Choosing moments to bound the energy of a seven-site cluster with eight bonds in the attractive Hubbard model

The seven sites have one orbital each, and the eight bonds are 1–2–3–4, 5–6–7, 1–3, 3–5 and 5–7. The Hamiltonian is H = −t Σ hᵢⱼ + U Σ nᵢ↑nᵢ↓, where hᵢⱼ = Σσ (c†ᵢσ cⱼσ + h.c.) hops along a bond. Here t = −1 and U = −4, so energies are in units of |t|.

E₀ is the lowest energy of this finite lattice model with seven electrons. Which of nine families of constraints raise a lower bound on it most?

Bounds are rounded outwards (lower ones down, upper ones up), and in the table of candidates, shares between 1.5% and 2% are rounded down. Unless stated otherwise, gaps and percentages come from the printed numbers.

The one-electron levels are −1.962, −1 (twice), −0.682, 0.331, 1.786 and 2.527, so seven free electrons leave an open shell, with one in the orbital at −0.682, at a total of −8.61. With the interaction, the best determinant found gives E₀ ≤ −16.45132, and a Lanczos vector of spin 1/2 over 1225 determinants gives E₀ ≤ −17.44739. Their difference, 0.99607, serves as the correlation energy.

A ground state chosen with total Sᶻ = ½ makes the matrix ⟨A†B⟩ positive semidefinite for A, B in any list of operators, and has ⟨A†(Σnᵢ − 7)⟩ = ⟨A†(Sᶻ − ½)⟩ = 0, so the least ⟨H⟩ under these conditions is a lower bound. The first list has 1, cᵢσ, nᵢ, nᵢ↑nᵢ↓, cᵢ↑cᵢ↓, the spins Sᵢ and their adjoints. Averaging over the four permutations of the sites that preserve H leaves 165 unknown moments, and the bound is −20.60615, which up to rounding is the free value plus U for three pairs. No state has the optimal moments found. They make site 1 empty, single and double with probabilities p₀ = 0.415, p₁ = 0.034 and p₂ = 0.551, for which Cauchy–Schwarz limits √(⟨h₁₂⟩² + ⟨h₁₃⟩²) to √(8p₁)(√p₀ + √p₂) = 0.72, yet they have √(1.728² + 0.719²) = 1.87.

At site 5 the equations of motion are
  [c₅↑, H] = c₃↑ + c₆↑ + c₇↑ − 4n₅↓c₅↑,
  [n₅↓c₅↑, H] = −4n₅↓c₅↑ + (n₅↓c₃↑ − S⁻₅c₃↓ + c†₃↓c₅↑c₅↓) + (n₅↓c₆↑ − S⁻₅c₆↓ + c†₆↓c₅↑c₅↓) + (n₅↓c₇↑ − S⁻₅c₇↓ + c†₇↓c₅↑c₅↓).
They suggest some of these nine candidates, each taken together with adjoints, spin-rotated images and i ↔ j:
- Hubbard operators: nᵢ↓cᵢ↑ on the 7 sites
- bond hops: c†ᵢσ cⱼσ′ on the 8 bonds
- spin-dressed electrons: Sᶻᵢcⱼ↑ + S⁻ᵢcⱼ↓ on the 8 bonds
- pair-dressed holes: c†ⱼ↓cᵢ↑cᵢ↓ on the 8 bonds
- electron triples: cᵢ↑cᵢ↓cⱼ↑ on the 8 bonds
- distant charge dressings: nᵢcₖ↑ on the 7 pairs i, k two bonds apart
- distant pair dressings: c†ₖ↓cᵢ↑cᵢ↓ on the 7 pairs i, k two bonds apart
- two-site density matrices: ρ ⪰ 0 on the 8 bonds
- stationarity conditions: ⟨[H, A†B]⟩ = 0, true of any eigenstate, for A and B of the form cᵢ↑ or nᵢ↓cᵢ↑

Each round tries every candidate left. The table gives the share of the remaining gap that it closes, and the best is kept. A row ends when its family is kept. We stop after six rounds. Figures for sets whose bounds aren't printed use unrounded values.

candidate | round 1 | round 2 | round 3 | round 4 | round 5 | round 6
Hubbard operators | 79% | 30%
bond hops | 81%
spin-dressed electrons | 59% | 26% | 27% | 52%
pair-dressed holes | 0% | 20% | 45%
electron triples | 0% | 18% | 8% | 22% | 29%
distant charge dressings | 0% | 1.7% | 14% | 16% | 22% | 15%
distant pair dressings | 0% | 0% | 11% | 19% | 24% | 20%
two-site density matrices | 58% | 25% | 30% | 20% | 14% | 12%
stationarity conditions | 0% | 1% | 24% | 9% | 10% | 9%

round | added | moments | largest block | seconds for the kept set | E₀ ≥ | gap/correlation energy
1 | bond hops | 456 | 34 | 0.2 | −18.05675 | 61%
2 | Hubbard operators | 504 | 34 | 0.2 | −17.87123 | 43%
3 | pair-dressed holes | 686 | 34 | 0.4 | −17.68259 | 24%
4 | spin-dressed electrons | 982 | 34 | 0.8 | −17.56138 | 11%
5 | electron triples | 1024 | 34 | 0.9 | −17.52881 | 8.2%
6 | distant pair dressings | 1349 | 38 | 1.6 | −17.51216 | 6.5%

The pair-dressed holes work together with the bond hops: they raise the bound by under 0.001 in round 1, but by 0.121 in round 2. Once the bond hops are in, the gain from Hubbard operators falls from 2.498 to 0.18552. Leaving one family out of the final set multiplies its gap by 1.40 (bond hops), 3.9 (Hubbard operators), 3.6 (pair-dressed holes), 2.5 (spin-dressed electrons), 1.34 (electron triples) and 1.26 (distant pair dressings).

Here are some uncertified moments of the optima found, beside the symmetry-averaged trial state's. Some spin correlations are left out.

moment | round 1 | round 2 | round 6 | trial state
⟨n₁⟩ | 1.092 | 1.095 | 1.141 | 1.161
⟨n₃⟩ | 1.017 | 1.025 | 1.031 | 1.042
⟨n₄⟩ | 0.542 | 0.382 | 0.280 | 0.182
⟨n₅⟩ | 1.010 | 1.051 | 0.985 | 0.985
⟨n₆⟩ | 1.123 | 1.176 | 1.211 | 1.234
⟨n₁↑n₁↓⟩ | 0.439 | 0.437 | 0.449 | 0.458
⟨n₃↑n₃↓⟩ | 0.363 | 0.338 | 0.329 | 0.327
⟨n₄↑n₄↓⟩ | 0.174 | 0.123 | 0.071 | 0.026
⟨n₅↑n₅↓⟩ | 0.363 | 0.372 | 0.311 | 0.295
⟨n₆↑n₆↓⟩ | 0.450 | 0.468 | 0.470 | 0.474
⟨h₁₂⟩ | −1.073 | −1.100 | −1.214 | −1.293
⟨h₁₃⟩ | −0.788 | −0.775 | −0.745 | −0.729
⟨h₃₄⟩ | −0.956 | −0.879 | −0.792 | −0.741
⟨h₃₅⟩ | −0.967 | −0.918 | −0.971 | −0.993
⟨h₅₆⟩ | −0.864 | −0.878 | −0.834 | −0.829
⟨h₆₇⟩ | −1.041 | −1.093 | −1.184 | −1.252
⟨S₁·S₂⟩ | – | – | −0.080 | −0.090
⟨S₁·S₃⟩ | – | – | −0.033 | −0.033
⟨S₃·S₄⟩ | – | – | −0.037 | −0.032
⟨S₃·S₅⟩ | – | – | −0.043 | −0.044
⟨S₅·S₆⟩ | – | – | −0.038 | −0.035
⟨S₆·S₇⟩ | – | – | −0.074 | −0.082

With the multipliers checked in interval arithmetic, the families kept give −17.51216 ≤ E₀ ≤ −17.44739. For other values of U, here is the bracket with the first list and Hubbard operators, and the share of it that one more family closes.

U | −8 | −2 | 1 | 2 | 4 | 8 | 16
E₀ ≤ | −28.157 | −12.679 | −6.950 | −5.614 | −3.807 | −2.150 | −1.112
E₀ ≥ | −29.249 | −12.970 | −7.084 | −6.095 | −4.759 | −3.151 | −1.780
bond hops | 24% | 48% | 64% | 59% | 48% | 43% | 41%
spin-dressed electrons | 31% | 42% | 82% | 81% | 76% | 80% | 84%
pair-dressed holes | 45% | 54% | 40% | 28% | 19% | 12% | 7%
electron triples | 0% | 0% | 0% | 0% | 0% | 0% | 0%
distant charge dressings | 9% | 13% | 10% | 3% | 1% | 0.4% | 0.1%
distant pair dressings | 9% | 15% | 11% | 3% | 1% | 0.3% | <0.1%
two-site density matrices | 47% | 39% | 31% | 28% | 26% | 25% | 24%
stationarity conditions | 3% | 3% | 5% | 0.4% | 0.2% | 1% | 1%